Ground state of 24 particles with the Riesz repulsion 1/r² in a 3D quartic trap

24 identical classical particles move in 3 dimensions, each with the energy U = ρ⁴/4 at distance ρ from the centre. Each of the 276 pairs adds v = 1/r², with r the straight-line distance. Enclose the lowest energy E₀ over all configurations.

Bounds, including the cost of any other n, are rounded outwards (lower ones down, upper ones up). Gaps come from the printed bounds.

The tangent in r² at r = 2.16 gives v ≥ 0.42866 − 0.04594r² (rounded outwards). As Σ_pairs r² ≤ 24 Σρ², each particle is left with U − 1.10256ρ² ≥ −1.2157, and E₀ ≥ 89.1.

The best of 600 numerical descents (point group D3), with its particles grouped by ρ, and with distances and energies from the unrounded positions:
particles | ρ | nearest r | ΣU | Σv within
1 | 0 | 1.614 | 0 | 0
23 | 1.61 to 1.63 | 1.15 to 1.2 | 39.80 | 70.85
Pairs between rows add 8.74. The total, verified and rounded up, gives E₀ ≤ 119.39.

Let K(x, x′) = Σ_m K_m(ρ, ρ′) P_m(cos γ), with Legendre polynomials of the angle γ at the centre. If each K_m is a positive semidefinite form in a few functions of ρ, then Σ_ij K, with i = j included, is a sum of squares. Subtracting it and sharing the one-body terms among the pairs gives E₀ ≥ 276 min [v − 2K(x, x′) + W(x) + W(x′)] with W = [U − K(x, x)]/23. With functions adapted to the trial configuration above, a semidefinite program picks K at sampled positions, and the minimum is then bounded rigorously on small cells, and far out by the growth of U. Its dual, the relaxed optimum, is a pair distribution that no configuration need have. The table gives its (uncertified) particle count and mean ρ in zones cut midway between the rows above. Gaps are relative to 24a|v′(a)| = 35.1, with a = 1.17 the median nearest distance.
functions for m = 0, 1, … | relaxed optimum | lower bound | gap | seconds
3 1 1 1 | 0.56 at 0.64, 23.44 at 1.52 | 107.4 | 34% | 5.8
4 2 2 1 1 1 | 0.01 at 0.43, 23.99 at 1.56 | 116.43 | 8.4% | 5.8
5 3 3 2 2 1 1 | 1 at 0.01, 23 at 1.62 | 118.76 | 1.8% | 6.8
6 4 3 3 2 2 2 1 1 1 | 1 at 0.01, 23 at 1.62 | 119.01 | 1.1% | 7.5
6 5 4 4 3 3 2 2 2 1 1 1 1 | 1 at 0.01, 23 at 1.62 | 119.06 | 0.94% | 10

A harmonic costs nothing on a thin shell where its own sum vanishes. On the trial's largest row, the unrounded angles give Σ_ij P_m(cos γ) = 0, 0.03, 0.07, 0.23, 0.1, 0.58, 4.82, 71.51, 76.98, 14.92, 3.04, 2.59 for m = 1 to 12. Of the best kernel's gap of 0.33 (with shares from unrounded values), 36% is the trial's Σ_ij K, led by m = 4 (9%), m = 7 (9%), m = 6 (5%) and m = 3 (4%). Passing from sampled positions to whole cells loses 6%, and the rest is pairs above the minimum.

The number n of particles with ρ < 0.8125 is 1 in the trial and 1 in the best kernel's relaxed optimum. Once n is fixed, pairs with two, one or no particles there can have separate minima. For n = 1 a new kernel gives 23 × 0.43284 + 253 × 0.43126 ≥ 119.06. One more kernel is made for n = 0 and one for n = 2 to 24 together (33 s in all), and each n takes the best bound from any kernel, the earlier ones included:
n | E, at least
0 | 119.41
1 | 119.06
2 | 119.62
3 | 120.31
4 to 24 | 121.01
Every ground state thus has n = 1, and any other n costs at least 0.02 more. In all, 119.06 ≤ E₀ ≤ 119.39, a gap of 0.94% against the tangent's 86%.